Raising a lower bound with dressed operators: 8 electrons in 6 orbitals of [O=CH···H···N=CH₂]⁻ with H1 1.50 Å from C2 and 1.14 Å from N

The reacting complex [O=CH···H···N=CH₂]⁻, with H1 1.50 Å from C2 and 1.14 Å from N, in a straight line. Bond lengths in Å: N–C6 1.25. We keep 8 electrons in 6 atom-centred combinations of RHF/cc-pVDZ orbitals, and freeze the other 24. They are 1 = s(H1), 2 = sp(C2→H1), 3 = sp(N), 4 = p(N), 5 = p(C6), 6 = sp(N→H1).

Let a_p and b_p remove an up and a down electron from orbital p, and E_pq = a_p†a_q + b_p†b_q. Then H = Σ h_pq E_pq + ½ Σ (pq|rs) (E_pq E_rs − δ_qr E_ps) is defined by these rounded integrals, with h_pq = h_qp and (pq|rs) = (qp|rs) = (rs|pq). Any others are set to zero. That can drop small repulsion integrals, apart from their mean field, which we add to h. With that and the rounding, this H is only a model of the active space. Energies are in millihartree.
h11 = −2776, h22 = −2244, h33 = −3413, h44 = −3401, h55 = −2182, h66 = −3718, h12 = −243, h13 = −51, h16 = −360, h23 = 19, h26 = 31, h36 = −193, h45 = −102
(11|11) = 822, (11|22) = 438, (11|33) = 358, (11|44) = 393, (11|55) = 243, (11|66) = 507, (22|22) = 734, (22|33) = 215, (22|44) = 230, (22|55) = 174, (22|66) = 267, (33|33) = 729, (33|44) = 626, (33|55) = 321, (33|66) = 621, (44|44) = 722, (44|55) = 359, (44|66) = 690, (55|55) = 595, (55|66) = 342, (66|66) = 881
(12|12) = 11, (13|13) = 8, (14|14) = 4, (16|16) = 15, (26|26) = 2, (34|34) = 71, (35|35) = 3, (36|36) = 55, (45|45) = 8, (46|46) = 67, (56|56) = 2
(11|12) = −7, (11|13) = −41, (11|16) = 26, (11|26) = −7, (11|36) = 31, (11|45) = −4, (22|12) = −4, (22|13) = −20, (22|16) = −5, (22|23) = −4, (22|26) = 16, (22|36) = 13, (33|12) = −9, (33|13) = 20, (33|16) = −20, (33|23) = 2, (33|26) = 9, (33|36) = 29, (33|45) = −20, (44|12) = −10, (44|13) = 9, (44|16) = −15, (44|23) = 2, (44|26) = 9, (44|36) = 25, (44|45) = −18, (55|12) = −3, (55|13) = 3, (55|26) = −2, (55|36) = −23, (55|45) = −13, (66|12) = −18, (66|13) = −3, (66|16) = −2, (66|23) = 4, (66|26) = 11, (66|36) = 50, (66|45) = −22
(12|16) = −3, (12|26) = −2, (13|16) = −3, (13|36) = −5, (14|34) = 4, (14|46) = 2, (15|46) = 2, (16|26) = −4, (16|36) = 3, (16|45) = 2, (23|36) = 2, (24|46) = 2, (26|36) = 2, (34|35) = −7, (34|46) = 33, (34|56) = −6, (35|46) = −6, (36|45) = −7, (46|56) = −6

E₀ is the lowest energy of this finite-basis H for 8 electrons with total spin 0. ⟨H⟩ is linear in the moments γ_pq = ⟨E_pq⟩ and Γ(pq|rs) = ⟨E_pq E_rs⟩ − δ_qr γ_ps, the spin-free one- and two-electron reduced density matrices (RDMs). As H is real, we can take the state to be real, with γ_pq = γ_qp and Γ(pq|rs) = Γ(rs|pq) = Γ(qp|sr). Minimizing ⟨H⟩ over all values of the moments that meet a chosen set of necessary conditions is a semidefinite program, and gives a lower bound (the variational 2-RDM method, or bootstrap).

Our operators are the excitations E_pq, the triplet excitations M_pq = √6 b_p†a_q, the singlet pairs S_pq = b_q a_p + b_p a_q, the triplet pairs T_pq = √6 a_q a_p, the hole pairs S† and T†, and c_p = √2 a_p and c†. The square roots only clear fractions. Averaging a state over all directions of its spin leaves γ and Γ unchanged, so we always do so, for trial states too. Then γ and Γ determine the averages of our operators' products. Normal ordering gives
⟨M_pq†M_rs⟩ = 3δ_pr γ_qs − Γ(qp|rs) − 2Γ(qs|rp)
⟨T_pq†T_rs⟩ = Γ(pr|qs) − Γ(ps|qr)
For holes, add 2δ_pq w_rs + 2δ_rs w_pq − δ_ps w_rq − δ_rq w_ps to each Γ(pq|rs), where w = δ − γ.

The N-representability conditions that we impose are:
- Sum rules, two for the number of electrons and one for the total spin: Σ γ_pp = 8, Σ_r Γ(pq|rr) = 7γ_pq and Σ_r Γ(pr|rq) = −2γ_pq.
- Box bounds: 0 ≤ γ_pp ≤ 2, 0 ≤ Γ(pp|qq) ≤ 4, and any other γ is within ±1 and Γ within ±2.
- ⟨A†A⟩ ≥ 0 for each single operator A above.
- The square O†O has ⟨O†O⟩ ≥ 0 for every real combination O of the operators in a chosen basis, so that their moment matrix ⟨A†B⟩ is positive semidefinite. It has a block for each type of operator, and the constant 1 counts as type E. Complete blocks give the P (S, T), Q (S†, T†) and G (E, M) conditions.

This H is small enough to diagonalize, so we do that first. To make a trial state, we take the main kets of the exact lowest state, and optimize and round their amplitudes. This trial state, which we don't normalize, gives an upper bound. In its kets, pq creates the singlet pair a_p†b_q† + a_q†b_p†, and pp creates a_p†b_p†.
ψ = 100|22 33 45 66⟩ + 75|22 33 55 66⟩ + 70|16 22 33 45⟩ + 62|22 33 44 66⟩ + 53|12 33 45 66⟩ + 47|16 22 33 44⟩ + 44|16 22 33 55⟩ + 43|12 33 55 66⟩ − 35|11 26 33 45⟩ + 31|11 22 33 45⟩ + 31|12 33 44 66⟩ + 24|11 22 33 44⟩ − 24|11 26 33 55⟩ − 22|11 26 33 44⟩ + 19|11 33 45 66⟩ + 17|11 22 33 55⟩ + 17|11 33 55 66⟩ + 11|11 33 44 66⟩ + 6|13 22 45 66⟩ − 6|22 44 55 66⟩ − 4|11 22 36 45⟩ + 4|13 22 44 66⟩ + 4|15 22 33 46⟩ − 4|16 22 44 55⟩ − 4|22 33 44 55⟩ − 3|11 22 36 44⟩ − 3|11 23 45 66⟩ − 3|12 33 44 55⟩ − 3|12 44 55 66⟩ + 3|13 22 55 66⟩ − 2|11 22 36 55⟩ − 2|11 22 44 55⟩ − 2|11 23 44 66⟩ − 2|11 23 55 66⟩ − 2|11 25 33 46⟩ + 2|11 26 44 55⟩ + 2|22 36 44 55⟩ + |12 36 44 55⟩ + |15 22 34 66⟩
Its energy is U ≈ −13864.549, and its correlation energy, counted from the determinant of its most occupied natural orbitals, is 49. The orbitals hold 0.78, 1.69, 1.99, 0.97, 1.04 and 1.53 electrons. By the gap we mean U minus the lower bound, and by a gain or loss a rise or fall of the lower bound. We also solve with complete blocks beforehand, and use that bound and E₀ to judge our progress and decide when to stop.

We start with these operators in the basis:
Complete blocks: E, S, S†
The bound is then −13871.31.

The solver's cost grows with the size of the moment matrix, so here we add dressed operators: fixed combinations of up to 4 terms, each of which takes only one row. To find candidates, we take the matrix that each block would have if it were complete, as 1 − θ times its value at the minimizer plus θ times its value in ψ. We search it for small submatrices with a negative eigenvalue, and round the lowest eigenvectors of the most promising. There are three ways to use each: imposing only its own square, adding it to the basis as one operator, so that it can mix with the others in its block, and adding each of its terms separately. Each way includes the one before. At each step we try each candidate as one operator, and keep the one that gains most. Afterwards we compare the three ways for the winner and a random sample of the others. Choices are made before rounding, and ties or very near ties are broken arbitrarily. Gains, losses and computed bounds follow from the rounded gaps, so a very small gain or loss shows as zero. Moments, matrix entries, weights and other diagnostics are each rounded from unrounded values, so they can disagree in the last digits, or show as zero when small. Numbers are computed in floating point unless they are called proved. Proved bounds are rounded outwards, and the windows between them come from the printed numbers, as do percentages. By the minimizer we mean the optimal moments, taken near their analytic centre if they aren't unique.

The dual solution is a certificate: it writes ⟨H⟩ as the bound plus nonnegative terms, such as weighted squares. A term's slack is its value in ψ, so the slacks add up to the gap and show where the bound, or ψ, falls short. In a tight certificate, an operator's square can therefore have a large weight only if the operator nearly annihilates ψ. A certificate's split into squares isn't unique, so squares that we quote in different places can come from different splits. If a square averages to −v at the minimizer, forcing it up to zero should raise the bound by about kv²/2, where k is its stiffness. A new operator often gains more than that, since it allows other squares too. One extra solve gives the stiffness of every square: 1/k = gᵀ(∇²Φ)⁻¹g, where g is the gradient of that average with respect to the independent moments, and Φ = −μ Σ log det is the interior-point solver's barrier, summed over the blocks and scalar inequalities, at the central path's point with μ = gap/200.

Step 1. The gap is 6.76. We try 8 candidates, and show 5.
Slack in each block or other part of the certificate, leaving out any that rounds to zero: single operators 0.3, E 2.9, S 0.5, S† 3.1.
The minimizer has Γ(25|46) = 0.165 (0.180 in ψ; coefficient 0 in ⟨H⟩) and Γ(44|55) = 0.699 (0.686 in ψ). For A = M54, B = M26, C = M44 and D = M66,
⟨A†A⟩ = 3γ44 − 2Γ(44|55) − Γ(45|54) = 0.823
⟨A†B⟩ = −2Γ(25|46) − Γ(26|45) = 0.060, ⟨B†B⟩ = 3γ66 − 2Γ(22|66) − Γ(26|62) = 0.689
⟨A†C⟩ = −3Γ(44|45) = −1.290, ⟨B†C⟩ = −2Γ(24|46) − Γ(26|44) = 0.015, ⟨C†C⟩ = 3γ44 − 3Γ(44|44) = 2.028
⟨A†D⟩ = −Γ(45|66) − 2Γ(46|65) = 0.004, ⟨B†D⟩ = −3Γ(26|66) = 0.912, ⟨C†D⟩ = −Γ(44|66) − 2Γ(46|64) = 0.088, ⟨D†D⟩ = 3γ66 − 3Γ(66|66) = 1.247
So O = A − 0.7B + 0.6C + 0.43D has ⟨O†O⟩ = −0.024, against 0.017 in ψ.
θ | O | ⟨O†O⟩ | in ψ | k | kv²/2 | gain from its square | as one operator | as separate terms
0 | M54 − 0.7 M26 + 0.6 M44 + 0.43 M66 | −0.024 | 0.017 | 480 | 0.14 | 0.16 | 0.16 | 0.22
0.7 | M44 + 0.9 M54 − 0.6 M45 − 0.1 M26 | −0.023 | 0.0037 | 1200 | 0.32 | 0.34 | 0.34 | 0.39
0.7 | T34† + 0.06 T14† | −0.0074 | 0.00022 | 28000 | 0.77 | 0.71 | 0.71 | 0.71
0 | T34† + 0.1 T46† | −0.0069 | 0.00032 | 28000 | 0.67 | 0.64 | 0.64 | 0.64
0 | T34† − 0.1 T24† | −0.0067 | 0.00030 | 27000 | 0.61 | 0.51 | 0.51 | 0.54
We keep T34† + 0.06 T14†. To see why T34† and T14† go together, note that T34†|13 22 45 66⟩ = −T14†|22 33 45 66⟩. These kets have amplitudes 6 and 100 in ψ, so they cancel in T34† + 0.06 T14†. Its square averages to 0.00022 in ψ, against 0.0056 for T34† alone.

Step 2. The gap is 6.05. We try 7 candidates, and show 4.
Terms with most slack, taking at most one from each block: the square of S46† − 0.73 S56† + 0.65 S14† + 0.51 S34† + … with weight 72 has 1.1; the square of E11 + 0.57 E61 + 0.46 E22 − 2.11 + … with weight 245 has 0.5; the square of T45† with weight 208 has 0.31.
The off-diagonal moments that lower the minimizer's energy most, relative to ψ, are Γ(46|64) = −0.767 (−0.749 in ψ; coefficient 67 in ⟨H⟩, counting every term with this moment), Γ(34|34) = −0.042 (−0.028 in ψ; coefficient 71 in ⟨H⟩) and Γ(46|46) = −0.023 (−0.013 in ψ; coefficient 67 in ⟨H⟩).
The minimizer has γ55 = 1.046 (1.038 in ψ). For A = T35† and B = T56†,
⟨A†A⟩ = 6 − 3γ33 − 3γ55 + Γ(33|55) − Γ(35|53) = 0
⟨A†B⟩ = 3γ36 + Γ(35|56) − Γ(36|55) = −0.057, ⟨B†B⟩ = 6 − 3γ55 − 3γ66 + Γ(55|66) − Γ(56|65) = 0.67
So O = A + 0.1B has ⟨O†O⟩ = −0.0047, against 0.00033 in ψ.
θ | O | ⟨O†O⟩ | in ψ | k | kv²/2 | gain from its square | as one operator | as separate terms
0.7 | T45† − 0.8 T16† | −0.014 | 0.0009 | 600 | 0.06 | 0.06 | 0.06 | 0.07
0 | T35† + 0.05 T15† | −0.0050 | 0.00014 | 37000 | 0.46 | 0.36 | 0.42 | 0.44
0 | T35† + 0.1 T56† | −0.0047 | 0.00033 | 28000 | 0.31 | 0.28 | 0.31 | 0.40
0 | T35† − 0.1 T25† | −0.0047 | 0.00028 | 35000 | 0.39 | 0.31 | 0.37 | 0.39
We keep T35† + 0.05 T15†. Note that T35†|13 22 45 66⟩ = −T15†|22 33 45 66⟩ and T35†|15 22 34 66⟩ = T15†|22 33 45 66⟩. In ψ, |13 22 45 66⟩, |15 22 34 66⟩ and |22 33 45 66⟩ have amplitudes 6, 1 and 100, so they cancel in T35† + 0.05 T15†. Its square averages to 0.00014 in ψ, against 0.0056 for T35† alone.

Step 3. The gap is 5.63. We try 7 candidates, and show 5.
The minimizer has γ11 = 0.787 (0.778 in ψ) and Γ(12|61) = 0.631 (0.621 in ψ; coefficient −6 in ⟨H⟩). For A = T12† and B = T16†,
⟨A†A⟩ = 6 − 3γ11 − 3γ22 + Γ(11|22) − Γ(12|21) = 0
⟨A†B⟩ = −3γ26 + Γ(11|26) − Γ(12|61) = −0.0040, ⟨B†B⟩ = 6 − 3γ11 − 3γ66 + Γ(11|66) − Γ(16|61) = 0.002
So O = A + 0.8B has ⟨O†O⟩ = −0.0051, against 0.0021 in ψ.
θ | O | ⟨O†O⟩ | in ψ | k | kv²/2 | gain from its square | as one operator | as separate terms
0.7 | M44 + 0.9 M54 − 0.6 M45 − 0.1 M26 | −0.016 | 0.0037 | 910 | 0.12 | 0.10 | 0.10 | 0.15
0 | M54 − 0.7 M26 + 0.6 M44 + 0.5 M66 | −0.026 | 0.012 | 520 | 0.18 | 0.19 | 0.19 | 0.22
0 | M45 + 0.7 M55 + 0.3 M61 − 0.2 M62 | −0.014 | 0.030 | 660 | 0.06 | 0.05 | 0.05 | 0.08
0 | T45† − 0.9 T16† | −0.019 | 0.0011 | 460 | 0.08 | 0.09 | 0.09 | 0.11
0 | T12† + 0.8 T16† | −0.0051 | 0.0021 | 7400 | 0.10 | 0.12 | 0.12 | 0.12
We keep M54 − 0.7 M26 + 0.6 M44 + 0.5 M66. The operator M66 − 1.2 M26 puts an electron into the combination of orbitals φ6 − 1.2φ2 (where φ_p is orbital p), which already holds 1.99 electrons. So its square averages to only 0.041 in ψ, against 1.2 for M66 alone.

Step 4. The gap is 5.44. We try 7 candidates, and show 5.
The minimizer has Γ(15|46) = −0.333 (−0.349 in ψ; coefficient 4 in ⟨H⟩) and γ66 = 1.526 (1.533 in ψ). For A = M54, B = M66, C = M16 and D = M55,
⟨A†A⟩ = 3γ44 − 2Γ(44|55) − Γ(45|54) = 0.842
⟨A†B⟩ = −Γ(45|66) − 2Γ(46|65) = 0.000, ⟨B†B⟩ = 3γ66 − 3Γ(66|66) = 1.234
⟨A†C⟩ = −2Γ(15|46) − Γ(16|45) = −0.080, ⟨B†C⟩ = −3Γ(16|66) = −1.802, ⟨C†C⟩ = 3γ66 − 2Γ(11|66) − Γ(16|61) = 2.648
⟨A†D⟩ = 3γ45 − 3Γ(45|55) = 1.298, ⟨B†D⟩ = −Γ(55|66) − 2Γ(56|65) = −0.090, ⟨C†D⟩ = −2Γ(15|56) − Γ(16|55) = 0.058, ⟨D†D⟩ = 3γ55 − 3Γ(55|55) = 2.032
So O = A + B + 0.7C − 0.6D has ⟨O†O⟩ = −0.028, against 0.012 in ψ.
θ | O | ⟨O†O⟩ | in ψ | k | kv²/2 | gain from its square | as one operator | as separate terms
0 | M54 + M66 + 0.7 M16 − 0.6 M55 | −0.028 | 0.012 | 330 | 0.13 | 0.16 | 0.17 | 0.22
0.7 | M44 + 0.8 M54 − 0.67 M45 + 0.04 M16 | −0.0084 | 0.0027 | 820 | 0.03 | 0.03 | 0.08 | 0.15
0 | M44 − 0.8 M45 + 0.7 M54 + 0.06 M16 | −0.0088 | 0.0076 | 760 | 0.03 | 0.03 | 0.10 | 0.15
0.7 | T45† − 0.8 T16† | −0.015 | 0.0009 | 770 | 0.09 | 0.10 | 0.10 | 0.10
0 | T12† + T16† | −0.0057 | 0.0033 | 4700 | 0.08 | 0.08 | 0.08 | 0.10
We keep M54 + M66 + 0.7 M16 − 0.6 M55. The operator M55 − M54 takes an electron from the antibonding combination of p(C6) and p(N), φ5 − φ4, which holds only 0.08 electrons. So its square averages to only 0.27 in ψ, against 2.0 for M55 alone.

Step 5. The gap is 5.27. We try 7 candidates, and show 5.
The minimizer has γ11 = 0.786 (0.778 in ψ) and Γ(12|61) = 0.631 (0.621 in ψ; coefficient −6 in ⟨H⟩). For A = T12† and B = T16†,
⟨A†A⟩ = 6 − 3γ11 − 3γ22 + Γ(11|22) − Γ(12|21) = 0.0001
⟨A†B⟩ = −3γ26 + Γ(11|26) − Γ(12|61) = −0.0034, ⟨B†B⟩ = 6 − 3γ11 − 3γ66 + Γ(11|66) − Γ(16|61) = 0.0015
So O = A + 0.8B has ⟨O†O⟩ = −0.0044, against 0.0021 in ψ.
θ | O | ⟨O†O⟩ | in ψ | k | kv²/2 | gain from its square | as one operator | as separate terms
0 | M44 + 0.75 M54 − 0.7 M45 − 0.1 M26 | −0.0089 | 0.0044 | 920 | 0.04 | 0.04 | 0.14 | 0.18
0 | T45† − 0.9 T16† | −0.016 | 0.0011 | 580 | 0.07 | 0.08 | 0.08 | 0.09
0.7 | T45† − 0.8 T16† | −0.014 | 0.0009 | 730 | 0.07 | 0.08 | 0.08 | 0.09
0 | T12† + 0.8 T16† | −0.0044 | 0.0021 | 7300 | 0.07 | 0.08 | 0.08 | 0.08
0 | T12† + T45† | −0.0094 | 0.0015 | 300 | 0.01 | 0.02 | 0.02 | 0.02
We keep M44 + 0.75 M54 − 0.7 M45 − 0.1 M26. The operator M45 − M44 takes an electron from the antibonding combination of p(C6) and p(N), φ5 − φ4, which holds only 0.08 electrons. So its square averages to only 0.17 in ψ, against 1.1 for M45 alone.

Step 6. The gap is 5.13. We try 6 candidates, and show 5.
The minimizer has γ11 = 0.786 (0.778 in ψ) and Γ(14|25) = −0.013 (−0.002 in ψ; coefficient 0 in ⟨H⟩). For A = T12† and B = T45†,
⟨A†A⟩ = 6 − 3γ11 − 3γ22 + Γ(11|22) − Γ(12|21) = 0
⟨A†B⟩ = Γ(14|25) − Γ(15|24) = −0.0055, ⟨B†B⟩ = 6 − 3γ44 − 3γ55 + Γ(44|55) − Γ(45|54) = 0
So O = A + B has ⟨O†O⟩ = −0.011, against 0.0015 in ψ.
θ | O | ⟨O†O⟩ | in ψ | k | kv²/2 | gain from its square | as one operator | as separate terms
0 | M31 − M44 + 0.8 M45 − 0.7 M54 | −0.027 | 0.010 | 120 | 0.04 | 0.05 | 0.20 | 0.28
0.7 | M44 − 0.8 M31 + 0.8 M54 − 0.7 M45 | −0.022 | 0.0063 | 190 | 0.05 | 0.05 | 0.16 | 0.28
0 | T16† − T45† | −0.021 | 0.0014 | 420 | 0.09 | 0.08 | 0.08 | 0.08
0 | T12† + T16† | −0.0060 | 0.0033 | 5300 | 0.10 | 0.12 | 0.12 | 0.13
0 | T12† + T45† | −0.011 | 0.0015 | 280 | 0.02 | 0.02 | 0.02 | 0.02
We keep M31 − M44 + 0.8 M45 − 0.7 M54. The operator M54 + M44 puts an electron into the bonding combination of p(C6) and p(N), φ5 + φ4, which already holds 1.93 electrons. So its square averages to only 0.27 in ψ, against 0.85 for M54 alone.

Step 7. The gap is 4.93. We try 6 candidates, and show 5.
The minimizer has γ11 = 0.786 (0.778 in ψ) and γ55 = 1.044 (1.038 in ψ). For A = T16† and B = T45†,
⟨A†A⟩ = 6 − 3γ11 − 3γ66 + Γ(11|66) − Γ(16|61) = 0
⟨A†B⟩ = Γ(14|65) − Γ(15|64) = 0.011, ⟨B†B⟩ = 6 − 3γ44 − 3γ55 + Γ(44|55) − Γ(45|54) = 0
So O = A − B has ⟨O†O⟩ = −0.022, against 0.0014 in ψ.
θ | O | ⟨O†O⟩ | in ψ | k | kv²/2 | gain from its square | as one operator | as separate terms
0 | M44 − 0.93 M45 + 0.5 M54 − 0.1 M26 | −0.00085 | 0.0079 | 1000 | <0.01 | 0.00 | 0.05 | 0.08
0 | M35 + 0.16 M43 + 0.1 M53 + 0.04 M15 | −0.0039 | 0.0045 | 6700 | 0.05 | 0.05 | 0.05 | 0.09
0 | T16† − T45† | −0.022 | 0.0014 | 410 | 0.10 | 0.07 | 0.07 | 0.07
0.7 | T45† − 0.9 T16† | −0.019 | 0.0011 | 510 | 0.09 | 0.07 | 0.07 | 0.07
0 | T34† + 0.15 T14† + 0.15 T56† | −0.0014 | 0.0011 | 31000 | 0.03 | 0.04 | 0.13 | 0.14
We keep T34† + 0.15 T14† + 0.15 T56†. Since T34† puts an electron into the nearly full sp(N), it nearly annihilates ψ, and its square averages to only 0.0056 there.

Step 8. The gap is 4.80. We try 6 candidates, and show 4.
Slack by part: single operators 0.33, E 2.12, M 0.12, S 0.26, S† 1.92, T† 0.05.
The minimizer has Γ(34|35) = 0.059 (0.039 in ψ; coefficient −14 in ⟨H⟩). For A = M35, B = M43, C = M53 and D = M15,
⟨A†A⟩ = 3γ55 − 2Γ(33|55) − Γ(35|53) = 0.0135
⟨A†B⟩ = −3Γ(34|35) = −0.1760, ⟨B†B⟩ = 3γ33 − 2Γ(33|44) − Γ(34|43) = 3.10
⟨A†C⟩ = −3Γ(35|35) = 0.112, ⟨B†C⟩ = −2Γ(33|45) − Γ(34|53) = −2.766, ⟨C†C⟩ = 3γ33 − 2Γ(33|55) − Γ(35|53) = 2.85
⟨A†D⟩ = −2Γ(13|55) − Γ(15|53) = −0.076, ⟨B†D⟩ = −2Γ(14|35) − Γ(15|34) = −0.03, ⟨C†D⟩ = −3Γ(15|35) = 0.02, ⟨D†D⟩ = 3γ55 − 2Γ(11|55) − Γ(15|51) = 1.93
So O = A + 0.16B + 0.1C + 0.04D has ⟨O†O⟩ = −0.0043, against 0.0045 in ψ.
θ | O | ⟨O†O⟩ | in ψ | k | kv²/2 | gain from its square | as one operator | as separate terms
0 | M35 + 0.16 M43 + 0.1 M53 + 0.04 M15 | −0.0043 | 0.0045 | 6700 | 0.06 | 0.06 | 0.06 | 0.11
0 | M22 + M45 − 0.7 M44 + 0.56 M12 | −0.010 | 0.018 | 250 | 0.01 | 0.03 | 0.08 | 0.17
0 | T12† + T16† | −0.0062 | 0.0033 | 5100 | 0.10 | 0.13 | 0.13 | 0.13
0 | T12† + T45† | −0.010 | 0.0015 | 310 | 0.02 | 0.02 | 0.02 | 0.02
We keep T12† + T16†.

Step 9. The gap is 4.67. We try 7 candidates, and show 6.
The minimizer has γ55 = 1.044 (1.038 in ψ) and γ11 = 0.785 (0.778 in ψ). For A = T45†, B = T16† and C = T12†,
⟨A†A⟩ = 6 − 3γ44 − 3γ55 + Γ(44|55) − Γ(45|54) = 0
⟨A†B⟩ = Γ(14|65) − Γ(15|64) = 0.010, ⟨B†B⟩ = 6 − 3γ11 − 3γ66 + Γ(11|66) − Γ(16|61) = 0.001
⟨A†C⟩ = Γ(14|25) − Γ(15|24) = −0.005, ⟨B†C⟩ = −3γ26 + Γ(11|26) − Γ(12|61) = −0.001, ⟨C†C⟩ = 6 − 3γ11 − 3γ22 + Γ(11|22) − Γ(12|21) = 0.00
So O = A − 0.8B + 0.4C has ⟨O†O⟩ = −0.019, against 0.0009 in ψ.
θ | O | ⟨O†O⟩ | in ψ | k | kv²/2 | gain from its square | as one operator | as separate terms
0 | M35 + 0.16 M43 + 0.1 M53 + 0.04 M15 | −0.0039 | 0.0045 | 6400 | 0.05 | 0.05 | 0.05 | 0.10
0 | M45 − 0.73 M44 + 0.16 M61 − 0.1 M62 | −0.0023 | 0.015 | 970 | <0.01 | 0.01 | 0.13 | 0.17
0 | T45† − 0.9 T16† | −0.017 | 0.0011 | 510 | 0.07 | 0.06 | 0.12 | 0.14
0.7 | T45† − 0.8 T16† | −0.015 | 0.0009 | 640 | 0.07 | 0.06 | 0.13 | 0.14
0 | T12† + T45† | −0.010 | 0.0015 | 280 | 0.01 | 0.01 | 0.12 | 0.14
0 | T45† − 0.8 T16† + 0.4 T12† | −0.019 | 0.0009 | 270 | 0.05 | 0.03 | 0.11 | 0.14
We keep M45 − 0.73 M44 + 0.16 M61 − 0.1 M62. The operator M44 − M45 takes an electron from the antibonding combination of p(N) and p(C6), φ4 − φ5, which holds only 0.08 electrons. So its square averages to only 0.17 in ψ, against 2.0 for M44 alone.

Step 10. The gap is 4.54. We try 7 candidates, and show 5.
The minimizer has γ55 = 1.047 (1.038 in ψ) and γ11 = 0.785 (0.778 in ψ). For A = T45†, B = T16† and C = T12†,
⟨A†A⟩ = 6 − 3γ44 − 3γ55 + Γ(44|55) − Γ(45|54) = 0
⟨A†B⟩ = Γ(14|65) − Γ(15|64) = 0.010, ⟨B†B⟩ = 6 − 3γ11 − 3γ66 + Γ(11|66) − Γ(16|61) = 0.001
⟨A†C⟩ = Γ(14|25) − Γ(15|24) = −0.007, ⟨B†C⟩ = −3γ26 + Γ(11|26) − Γ(12|61) = 0.000, ⟨C†C⟩ = 6 − 3γ11 − 3γ22 + Γ(11|22) − Γ(12|21) = 0.00
So O = A − 0.8B + 0.5C has ⟨O†O⟩ = −0.022, against 0.0009 in ψ.
θ | O | ⟨O†O⟩ | in ψ | k | kv²/2 | gain from its square | as one operator | as separate terms
0 | T16† − T45† | −0.020 | 0.0014 | 430 | 0.09 | 0.05 | 0.12 | 0.12
0.7 | T45† − 0.9 T16† | −0.018 | 0.0011 | 530 | 0.09 | 0.05 | 0.12 | 0.12
0 | T45† − 0.8 T16† + 0.5 T12† | −0.022 | 0.0009 | 240 | 0.06 | 0.03 | 0.11 | 0.12
0.7 | T45† − 0.7 T16† + 0.6 T12† | −0.022 | 0.0007 | 240 | 0.06 | 0.03 | 0.11 | 0.12
0 | T12† + 0.5 T26† | −0.0014 | 0.00025 | 7300 | 0.01 | 0.00 | 0.00 | 0.01
We keep T45† − 0.9 T16†.

Step 11. The gap is 4.42. We try 6 candidates, and show 5.
The minimizer has Γ(33|55) = 2.080 (2.067 in ψ) and Γ(34|35) = 0.057 (0.039 in ψ; coefficient −14 in ⟨H⟩). For A = M35, B = M43, C = M53 and D = M15,
⟨A†A⟩ = 3γ55 − 2Γ(33|55) − Γ(35|53) = 0.0136
⟨A†B⟩ = −3Γ(34|35) = −0.172, ⟨B†B⟩ = 3γ33 − 2Γ(33|44) − Γ(34|43) = 3.11
⟨A†C⟩ = −3Γ(35|35) = 0.110, ⟨B†C⟩ = −2Γ(33|45) − Γ(34|53) = −2.76, ⟨C†C⟩ = 3γ33 − 2Γ(33|55) − Γ(35|53) = 2.85
⟨A†D⟩ = −2Γ(13|55) − Γ(15|53) = −0.078, ⟨B†D⟩ = −2Γ(14|35) − Γ(15|34) = −0.03, ⟨C†D⟩ = −3Γ(15|35) = 0.02, ⟨D†D⟩ = 3γ55 − 2Γ(11|55) − Γ(15|51) = 1.95
So O = A + 0.15B + 0.1C + 0.04D has ⟨O†O⟩ = −0.0036, against 0.0028 in ψ.
θ | O | ⟨O†O⟩ | in ψ | k | kv²/2 | gain from its square | as one operator | as separate terms
0 | M35 + 0.15 M43 + 0.1 M53 + 0.04 M15 | −0.0036 | 0.0028 | 8000 | 0.05 | 0.06 | 0.06 | 0.08
0 | T12† + 0.5 T26† | −0.0019 | 0.00025 | 7800 | 0.01 | 0.01 | 0.08 | 0.20
0 | T45† + 0.7 T26† − 0.4 T13† − 0.3 T23† | −0.017 | 0.0008 | 270 | 0.04 | 0.07 | 0.13 | 0.29
0 | T45† + 0.8 T26† | −0.012 | 0.0007 | 570 | 0.04 | 0.10 | 0.18 | 0.20
0.7 | T45† + 0.7 T26† − 0.4 T23† − 0.3 T13† | −0.016 | 0.0007 | 240 | 0.03 | 0.06 | 0.11 | 0.29
We keep T45† + 0.8 T26†.

Step 12. The gap is 4.24. We try 6 candidates, and show 5.
Terms with most slack: the square of E51 − 0.8 E65 + 0.78 E46 − 0.73 E15 + … with weight 29 has 0.6; the square of S13† − 0.93 S36† + 0.45 S22† − 0.44 S23† + … with weight 45 has 0.40.
Off the diagonal, the energy is lowered most by Γ(34|34) = −0.041 (−0.028 in ψ; coefficient 71 in ⟨H⟩), γ36 = −0.0398 (−0.0417 in ψ; coefficient −386 in ⟨H⟩), Γ(34|46) = 0.013 (0.019 in ψ; coefficient 66 in ⟨H⟩) and Γ(46|64) = −0.754 (−0.749 in ψ; coefficient 67 in ⟨H⟩).
The minimizer has Γ(33|55) = 2.082 (2.067 in ψ). For A = M35, B = M34, C = M43 and D = M41,
⟨A†A⟩ = 3γ55 − 2Γ(33|55) − Γ(35|53) = 0.0133
⟨A†B⟩ = 3γ45 − 2Γ(33|45) − Γ(34|53) = 0.0050, ⟨B†B⟩ = 3γ44 − 2Γ(33|44) − Γ(34|43) = 0.0234
⟨A†C⟩ = −3Γ(34|35) = −0.168, ⟨B†C⟩ = −3Γ(34|34) = 0.124, ⟨C†C⟩ = 3γ33 − 2Γ(33|44) − Γ(34|43) = 3.11
⟨A†D⟩ = −Γ(14|35) − 2Γ(15|34) = −0.029, ⟨B†D⟩ = −3Γ(14|34) = 0.024, ⟨C†D⟩ = 3γ13 − 2Γ(13|44) − Γ(14|43) = 0.08, ⟨D†D⟩ = 3γ11 − 2Γ(11|44) − Γ(14|41) = 1.18
So O = A − 0.6B + 0.08C + 0.03D has ⟨O†O⟩ = −0.0043, against 0.0042 in ψ.
θ | O | ⟨O†O⟩ | in ψ | k | kv²/2 | gain from its square | as one operator | as separate terms
0 | M35 − 0.6 M34 + 0.08 M43 + 0.03 M41 | −0.0043 | 0.0042 | 3600 | 0.03 | 0.04 | 0.04 | 0.05
0 | T45† − 0.5 T13† | −0.0038 | 0.0015 | 1700 | 0.01 | 0.02 | 0.04 | 0.05
0.7 | T25† + 0.87 T24† + 0.47 T15† + 0.43 T14† | −0.0058 | 0.0011 | 430 | 0.01 | 0.01 | 0.03 | 0.07
0.7 | T12† + 0.4 T26† + 0.2 T16† | −0.0011 | 0.00004 | 12000 | 0.01 | 0.01 | 0.02 | 0.02
0 | T12† + 0.4 T26† | −0.00094 | 0.00016 | 10000 | <0.01 | 0.01 | 0.02 | 0.02
We keep T45† − 0.5 T13†. Since T13† puts an electron into the nearly full sp(N), it nearly annihilates ψ, and its square averages to only 0.0048 there.

Step 13. The gap is 4.20. We try 6 candidates, and show 5.
θ | O | ⟨O†O⟩ | in ψ | k | kv²/2 | gain from its square | as one operator | as separate terms
0 | M35 + 0.15 M43 + 0.1 M53 + 0.04 M15 | −0.0030 | 0.0028 | 7600 | 0.03 | 0.03 | 0.03 | 0.05
0 | T45† + 0.6 T23† − 0.5 T36† | −0.010 | 0.0021 | 1200 | 0.06 | 0.09 | 0.15 | 0.21
0.7 | T45† + 0.8 T23† − 0.6 T36† + 0.4 T13† | −0.013 | 0.0018 | 480 | 0.04 | 0.06 | 0.14 | 0.21
0.7 | T45† + 0.7 T23† − 0.4 T36† | −0.010 | 0.0020 | 860 | 0.04 | 0.06 | 0.11 | 0.21
0 | T45† − 0.6 T36† | −0.0035 | 0.0018 | 1200 | 0.01 | 0.01 | 0.03 | 0.06
We keep T45† + 0.6 T23† − 0.5 T36†.

With 13 dressed operators, the bound is −13868.60 and the gap is 4.05. We stop here to keep the program small. The operators' squares alone would leave a gap of 4.98, and their separate terms (22 operators) would leave 3.80.
For comparison, a greedy search with up to 13 plain operators, which also adds many operators at once and prunes them, picks these, with the gap after each: T14† and T34† → 6.05; T35† → 5.65; T56† → 5.53; M11, M13, M16, M22, M26, M36, M54, M55 and M66 → 4.58.

Completing every block, which gives all of P, Q and G, would leave a gap of 2.843. Adding the T1 and T2 conditions as well, ⟨O†O + OO†⟩ ≥ 0 for every cubic O, would leave 0.460.

The sum-of-squares certificate for the conditions that we chose, rounded to rational numbers and verified in exact arithmetic, proves E₀ ≥ −13868.60. These are some of its main squares:
weight | operator | slack
213 | E11 + 0.77 E61 − 0.45 E16 − 1.52 + … | 0.31
135 | E55 − 0.55 E44 − 0.54 E54 − 0.63 + … | 0.35
128 | E21 − 0.77 E22 − 0.4 E61 + 0.86 + … | 0.25
109 | E26 − 0.57 E62 + 0.43 E16 − 0.29 E12 + … | 0.16
45 | S11 − 0.97 S12 − 0.9 S16 + 0.48 S26 + … | 0.28
27 | E41 − 0.98 E46 + 0.81 E65 + 0.8 E35 + … | 0.30

With the trial state, we have proved −13868.60 ≤ E₀ ≤ −13864.54, a window of 4.06, or 8.3% of ψ's correlation energy. Our earlier diagonalization gave E₀ ≈ −13864.99, so the lower bound is off by 3.61 and the upper by 0.45.